Low levels of an attractive power law, bounded by tangent power laws

In the continuum in three dimensions, H = −∇² + V(r) (ħ = 1, mass ½), with V(r) = −1/r^(2/3). A level (n,ℓ) has n radial nodes and angular momentum ℓ. Bound (0,0), (0,1), (1,0), (0,2), (1,1), (0,3), (2,0), (1,2) and (2,1), with errors relative to each level's binding energy.

Bounds are rounded outwards (lower ones down, upper ones up). Errors and gaps come from the printed numbers.

Here V′ = 2/(3r^(5/3)) is positive, and V″ = −10/(9r^(8/3)). If V is a convex function of h(r), each tangent c + a h lies below V and bounds every level from below, by min–max. Concavity gives upper bounds. Any contact radius t is valid. The tables round the best t, and give the tangent's a and c, the level in the potential a h, and the bound that results. Errors are measured from the middle of the node count's intervals, in the last table.

For h = −1/r, rV″ + 2V′ = 2/(9r^(5/3)) is positive, so V is convex in h. Then a = 2t^(1/3)/3 and c = −1/(3t^(2/3)). The Coulomb levels give E ≥ c − 0.25a²/N², with N = n + ℓ + 1. This is best where t³V′ = 2t^(4/3)/3 equals 2N².
level | N | t | a | c | level of a h | lower | error
(0,0) | 1 | 2.3 | 0.8800 | −0.1913 | −0.1936 | −0.385 | 8.3%
(0,1) | 2 | 6.4 | 1.23776 | −0.09670 | −0.09575 | −0.1925 | 4.0%
(1,0) | 2 | 6.4 | 1.238 | −0.0967 | −0.0958 | −0.193 | 14%
(0,2) | 3 | 11.8 | 1.51776 | −0.064312 | −0.063989 | −0.1284 | 2.7%
(1,1) | 3 | 11.8 | 1.518 | −0.0643 | −0.0640 | −0.129 | 9.4%
(0,3) | 4 | 18.2 | 1.7536 | −0.04818 | −0.04805 | −0.0963 | 2.1%
(2,0) | 3 | 11.8 | 1.518 | −0.0643 | −0.0640 | −0.129 | 17%
(1,2) | 4 | 18.2 | 1.7536 | −0.04818 | −0.04805 | −0.0963 | 6.4%
(2,1) | 4 | 18.2 | 1.7536 | −0.04818 | −0.04805 | −0.0963 | 11%

For h = r², rV″ − V′ = −16/(9r^(5/3)) is negative, so V is concave in h. Then a = 1/(3t^(8/3)) and c = −4/(3t^(2/3)). The oscillator gives E ≤ c + M√a, with M = 4n + 2ℓ + 3. This is best where t³V′ = 2t^(4/3)/3 equals 0.5M².
level | M | t | a | c | level of a h | upper | error
(0,0) | 3 | 4.2 | 0.007259 | −0.5122 | 0.2556 | −0.256 | 28%
(0,1) | 5 | 9 | 0.0009511 | −0.30816 | 0.15420 | −0.153 | 17%
(1,0) | 7 | 14.9 | 0.00024796 | −0.22020 | 0.11023 | −0.109 | 35%
(0,2) | 7 | 14.9 | 0.00024796 | −0.22020 | 0.11023 | −0.109 | 13%
(1,1) | 9 | 22 | 0.00008772 | −0.1698 | 0.0843 | −0.085 | 28%
(0,3) | 9 | 22 | 0.00008772 | −0.16982 | 0.08429 | −0.0855 | 9.4%
(2,0) | 11 | 29 | 0.00004199 | −0.14126 | 0.07128 | −0.069 | 37%
(1,2) | 11 | 29 | 0.00004199 | −0.14126 | 0.07128 | −0.0699 | 23%
(2,1) | 13 | 38 | 0.00002042 | −0.11796 | 0.05875 | −0.0592 | 31%

For h = −1/√r, rV″ + 3V′/2 = −1/(9r^(5/3)) is negative, so V is concave in h. Then a = 4/(3t^(1/6)) and c = 1/(3t^(2/3)). By scaling, E ≤ c + ε a^(4/3), where ε is a node-count bound for −∇² − 1/√r.
level | ε | t | a | c | level of a h | upper | error
(0,0) | −0.43804 | 2.7 | 1.1299 | 0.1719 | −0.5155 | −0.343 | 3.5%
(0,1) | −0.28661 | 7 | 0.96403 | 0.09109 | −0.27295 | −0.1818 | 1.7%
(1,0) | −0.2632 | 8.5 | 0.93333 | 0.08003 | −0.24007 | −0.1600 | 5.1%
(0,2) | −0.2215 | 12.5 | 0.87523 | 0.06189 | −0.18544 | −0.1235 | 1.2%
(1,1) | −0.2098 | 14.2 | 0.85682214 | 0.056844 | −0.170737 | −0.1138 | 3.5%
(0,3) | −0.184 | 19 | 0.816231 | 0.046814 | −0.140357 | −0.09354 | 0.87%
(2,0) | −0.19755 | 16.2 | 0.83821 | 0.05206 | −0.15613 | −0.1040 | 5.8%
(1,2) | −0.17681 | 21 | 0.80273 | 0.04379 | −0.13191 | −0.0881 | 2.6%
(2,1) | −0.16941 | 23 | 0.79065 | 0.04122 | −0.12386 | −0.0826 | 4.4%

A validated node count gives the true levels. They are shown with the gap between the best bounds above and the uncertified mean radius:
level | E between | envelope gap | ⟨r⟩
(0,0) | −0.3554 and −0.3553 | 12% | 3.42
(0,1) | −0.18502 and −0.18501 | 5.8% | 8.02
(1,0) | −0.16869 and −0.16868 | 20% | 10.6
(0,2) | −0.12500 and −0.12499 | 3.9% | 13.8
(1,1) | −0.11797 and −0.11796 | 13% | 17.1
(0,3) | −0.094365 and −0.094364 | 2.9% | 20.4
(2,0) | −0.11039 and −0.11038 | 23% | 20.0
(1,2) | −0.09048 and −0.09047 | 9.1% | 24.4
(2,1) | −0.08638 and −0.08637 | 16% | 28.0

Of the eight steps between these levels in order of energy, the envelopes prove (0,0) < (0,1), (1,0) < (0,2) and (2,0) < (0,3). Convexity in −1/r itself (Baumgartner–Grosse–Martin) puts (1,0) above (0,1), (1,1) above (0,2), (2,0) above (1,1), (1,2) above (0,3) and (2,1) above (1,2), in fact by 0.016, 0.0070, 0.0076, 0.0039 and 0.0041. Concavity in r² puts (1,0) below (0,2), (1,1) below (0,3) and (2,0) below (1,2), in fact by 0.044, 0.024 and 0.020.